Bounds from closed walks for the Hubbard model of poly(vinylidene ethynylene)

An infinite chain of C4H2 units is modelled by one π orbital on each of the sites A, B, C, D (carbon). Each cell's bonds, with the far end's cell offset in brackets, are of three types:
  α: C–D, with t = 3
  β: A–B, with t = 2.6
  γ: A–C, D–A(1), with t = 2.2
Coordination numbers are 3 for A, 1 for B, and 2 for C and D.

  H = −Σ_bonds t T_ij + Σ_sites U d_i,

with T_ij = Σ_σ (c†_iσ c_jσ + h.c.), n_i = n_i↑ + n_i↓ and d_i = n_i↑ n_i↓. Here U = 4. Energies are in eV. There is n = 1 electron per site, and e is the ground-state energy per site. What do closed walks prove about e and ⟨d⟩?

Bounds are rounded outwards (lower ones down, upper ones up). Gaps come from the printed bounds, as does the percentage after “at least”, which is rounded down.

The Langer–Mattis bound. The lattice is bipartite, so averaging over particle–hole conjugation makes every ⟨n_iσ⟩ = ½. Then b_iσ = (2n_i,−σ − 1)c_iσ has {b, b†} = 1 and ⟨{c, b†}⟩ = 0, so c and b obey Pauli's principle as two orbitals would. Since d = (c†b + b†c)/4 + n_σ/2, H is quadratic in them apart from U/4 per site, and a level ε of the hopping matrix gives the block [[ε, 0.5], [0.5, 0]] for each spin. Filling the negative levels gives
  e ≥ 1 − avg √(ε² + 1),
where avg is the mean over that matrix's spectrum. The Fermi sea in a staggered magnetic field ±Δ has ⟨d_i⟩ = ¼ − m_i², m_i being its staggered shift of ⟨n_i↑⟩. With |U|m² ≥ 2Δm − Δ²/|U|,
  e ≤ 1 + Δ²/4 − avg √(ε² + Δ²).

At wave number k the levels solve ε⁴ − 25.44ε² + (29.04 cos k)ε + 60.84 = 0. Let w count the walks of j steps to each site, weighted by the product of their t. Then Σw², averaged over the start, is M_2j = avg ε^2j.
  From A, by j:
    1: 2.6 on B; 2.2 on D(−1), C. Σw² = 16.44.
    2: 16.44 on A; 6.6 on C(−1), D. Σw² = 357.3936.
    3: 55.968 on D(−1), C; 42.744 on B; 14.52 on A(−1), A(1). Σw² ≈ 8513.5.
  From B, by j:
    1: 2.6 on A. Σw² = 6.76.
    2: 6.76 on B; 5.72 on D(−1), C. Σw² = 111.1344.
    3: 42.744 on A; 17.16 on C(−1), D. Σw² ≈ 2416.0.
  From C (and likewise D), by j:
    1: 3 on D; 2.2 on A. Σw² = 13.84.
    2: 13.84 on C; 6.6 on A(1); 5.72 on B; 4.84 on D(−1). Σw² = 291.2496.
    3: 56.04 on D; 55.968 on A; 17.16 on B(1); 14.52 on C(−1), C(1). Σw² ≈ 6989.0.
Carried on to j = 6, this gives M_2 = (16.44 + 6.76 + 2 × 13.84)/4 = 12.72, M_4 = (357.3936 + 111.1344 + 2 × 291.2496)/4 = 262.7568, M_6 ≈ 6226.9, M_8 ≈ 155830, M_10 ≈ 4018300 and M_12 ≈ 105630000. Numbers marked ≈ are rounded from exact fractions, which the later steps use.

In x = ε², the square root has negative even derivatives and positive odd ones. So Gauss's quadrature overestimates its mean, and Radau's, with an extra node at x = 0, underestimates it.
  One Gauss node, at M_2: e ≥ 1 − √(12.72 + 1) ≥ −2.7041.
  One Radau node, at M_4/M_2 ≈ 20.657 with weight M_2²/M_4 ≈ 0.61577, and Δ = 1: 1 + 0.25 − (0.38423) × 1 − (0.61577)√(20.657 + 1) gives e ≤ −1.9998.
More nodes are zeros of the orthogonal polynomials P_(j+1) = εP_j − a_j P_(j−1), with a_j = 12.72, 21033/2650, 980416/123861, ≈5.4721, ≈10.008, ≈4.6772. An equation with ≈ has rounded coefficients, and the nodes solve the exact one. Each sum is of weight × square root, and its bound is certified from unrounded values.
  Gauss, to M_6: x² − 28.572x + 100.68 ≈ 0 at 4.11708 and 24.45536; 0.57701 × 2.26210 + 0.42299 × 5.04533 ≈ 3.43938, so e ≥ −2.4394.
  Radau, to M_8, Δ = 0.72: x² − 34.045x + 213.72 ≈ 0 at 8.30239 and 25.74212; 0.20322 × 0.72000 + 0.44673 × 2.96998 + 0.35005 × 5.12450 ≈ 3.26693, so e ≤ −2.1373.
  Gauss, to M_10: x³ − 44.053x² + 499.69x − 1007.7 ≈ 0 at 2.56145, 14.66480 and 26.82670; 0.43717 × 1.88718 + 0.28767 × 3.95788 + 0.27516 × 5.27510 ≈ 3.41508, so e ≥ −2.4151.
  Radau, to M_12, Δ = 0.5: x³ − 48.73x² + 658.92x − 2007.3 ≈ 0 at 4.28470, 17.18636 and 27.25912; 0.10120 × 0.50000 + 0.39973 × 2.12948 + 0.25781 × 4.17569 + 0.24126 × 5.24491 ≈ 3.24374, so e ≤ −2.1812.
Walks of 16 steps give −2.4111 ≤ e ≤ −2.1986, and of 24 steps give −2.4101 ≤ e ≤ −2.2121, and of 32 steps give −2.4101 ≤ e ≤ −2.2149, in <0.1 s. By Radau's rule the lower formula is at most −2.4100.

Anderson's bound instead spreads one cell of H − μN over equivalent terms of an operator h on the sites C0 D0 A1 B1 C1 D1, numbered from 1, and takes its lowest level over all particle numbers. Sites are named by position, so B1 is site B of cell 1. The best weights, at μ = 2, round to
  h = −3(T_12 + T_56)/2 − 2.6 T_34 − 4.4(T_23 + T_35)/2 + 4 d_3 + 4 d_4 + 0.04(d_1 + d_6)/2 + 7.96(d_2 + d_5)/2 − 2 n_3 − 2 n_4 − 0.02(n_1 + n_6)/2 − 3.98(n_2 + n_5)/2.
With 0, 1, 2, … electrons the lowest levels are about 0.00, −6.16, −11.37, −13.79, −15.54, −16.93, −17.811, −16.93, −15.54, −13.79, −11.37, −6.16, 0.00. The proved minimum gives e ≥ [−17.8106 + 2 × 4]/4 ≥ −2.4527.
Below, U varies, and the best bounds' gap is relative to |upper bound|.
U | Langer–Mattis | cluster | upper bound | gap
1 | −2.9788 | −3.0816 | −2.9648 | 0.47%
2 | −2.7671 | −2.8561 | −2.7149 | 1.9%
4 | −2.4101 | −2.4527 | −2.2149 | 8.8%
8 | −1.8894 | −1.8239 | −1.4156 | 29%
16 | −1.2772 | −1.1049 | −0.7709 | 43%
The cluster is better at U = 8 and 16. At large U the two formulas tend to −25.44/|U| and −12.72/|U|.

At U = 4, a matrix-product state of bond dimension 100 improves the upper bound to −2.3511, so at least 69% of the gap between the two 32-step bounds lies on the upper side. Thus −2.4101 ≤ e ≤ −2.3511 eV. The lower bound comes from walks of 32 steps, by a separate certificate that is not shown. Since e is concave in U with slope ⟨d⟩, the chord to U = 8 gives ⟨d⟩ ≥ (−1.8239 + 2.3511)/4 ≥ 0.131, and that to U = 2 gives ⟨d⟩ ≤ (−2.3511 + 2.7671)/2 ≤ 0.208. Uncertified, the lower formula's slope is 0.159, and the best trial state has 0.183.